Bounds on the spread of a 5π hole in ZnS

ZnS has a bond of 2.08 Å, with z pointing from Zn to S. Ĥ is the Coulomb Hamiltonian of 6 electrons (40 more are frozen) in 9 orbitals: 11σ² 5π⁴ of Hartree–Fock (RHF) in cc-pVTZ, and the span of their 6 most occupied MP2 natural virtuals. Its rounded integrals define a finite-basis problem, not the continuum one. Energies are in eV, with totals counted from E(RHF) = −2175.349 Eh. The Fock levels are 11σ −10.28 (62% on S), 5π −8.66 (88% on S), 12σ 1.29 (66% on Zn), 6π 8.01, 13σ 14.80 and 2δ 17.66. Percentages are uncertified weights of orbitals on atoms and, below, of vectors in excitations i → a of the RHF determinant (only the largest are listed).

ψ is the lowest of 672 ¹A₁ states (in C₂v). An electron is suddenly removed from 5π. Bound the probability F(t) that the ion is left less than t above ψ, from k Lanczos steps on the normalized hole state. Their diagonal and off-diagonal elements a_k and b_k are fixed by its first 2k energy moments (ψ comes from an untimed, verified diagonalization). Bounds are rounded outwards. Widths are taken from the printed bounds; other table entries, intermediate steps and diagnostics use unrounded values.

The 5π spin orbital has occupation 0.9748, and its hole spreads over 470 ²B₂ states with mean a₁ = 9.621, against Koopmans' 8.66. The variance, b₁² = 3.732², is 44% 11σ 5π → 12σ, 40% 5π² → 6π and 4.9% 11σ 5π → 13σ. By Cantelli, F(6) ≤ 3.732²/(3.732² + 3.621²) ≈ 0.516 and F(18) ≥ 8.379²/(3.732² + 8.379²) ≈ 0.834.

With a₂ = 23.397 and b₂ = 7.627, the orthonormal polynomials at t = 12 are p₁ = 2.379/3.732 = 0.6375 and p₂ = (−11.397×0.6375 − 3.732)/7.627 = −1.4419. So a line at 12 can hold at most 1/(1 + 0.6375² + 1.4419²) ≈ 0.287. It does so when the Lanczos matrix is extended to 3×3 with the diagonal element 12 − 7.627×0.6375/(−1.4419) ≈ 15.4, which gives the rounded weights 0.6847 at 7.8, 0.2870 at 12 and 0.0283 at 28.5. By the Chebyshev–Markov–Stieltjes inequalities, its weight below t, without and with that line, encloses the true one: F(12) is in [0.684, 0.972]. No gap is needed.

The chain goes on with (a, b) = (35.1, 12.2), (40.6, 16.3), …, and 32 steps take 5 ms. The table bounds F(t), and its last row the most that any cell of a fine partition of the energy axis can hold:
t | k = 1 | k = 2 | k = 4 | k = 8 | k = 16 | k = 32
6 | [0, 0.516] | [0, 0.204] | [0, 0.019] | [0, 0.001] | [0, 0.001] | [0, 0.001]
8 | [0, 0.842] | [0, 0.748] | [0, 0.406] | [0, 0.005] | [0, 0.001] | [0, 0.001]
9 | [0, 0.974] | [0.012, 0.958] | [0.396, 0.919] | [0.890, 0.898] | [0.896, 0.897] | [0.896, 0.897]
10 | [0.010, 1] | [0.279, 0.967] | [0.777, 0.921] | [0.895, 0.898] | [0.896, 0.897] | [0.896, 0.897]
11 | [0.120, 1] | [0.538, 0.970] | [0.847, 0.924] | [0.896, 0.898] | [0.896, 0.897] | [0.896, 0.897]
12 | [0.288, 1] | [0.684, 0.972] | [0.870, 0.927] | [0.896, 0.899] | [0.896, 0.897] | [0.896, 0.897]
14 | [0.579, 1] | [0.813, 0.977] | [0.888, 0.937] | [0.896, 0.905] | [0.896, 0.898] | [0.896, 0.897]
18 | [0.834, 1] | [0.892, 0.990] | [0.901, 0.980] | [0.933, 0.954] | [0.942, 0.944] | [0.943, 0.944]
any one line | ≤ 1 | ≤ 0.96 | ≤ 0.92 | ≤ 0.90 | ≤ 0.90 | ≤ 0.90

Diagonalization (uncertified) finds the main lines 0.90 at 8.46 (87% 5π hole), 0.046 at 15.56 (65% 11σ 5π → 12σ) and 0.042 at 21.37 (56% 5π² → 6π). By k = 32, at least 10% of the 5π hole is provably outside its strongest line.

For each hole, the same bounds on F at a window's two ends bound the weight in it:
hole | occupation | a₁ | b₁ | k | heaviest Ritz line | window | weight in it
11σ | 0.957 | 11.30 | 2.48 | 32 | 0.944 at 10.76 | 9 to 13 | [0.943, 0.944]
5π | 0.975 | 9.62 | 3.73 | 32 | 0.897 at 8.46 | 6 to 10 | [0.896, 0.897]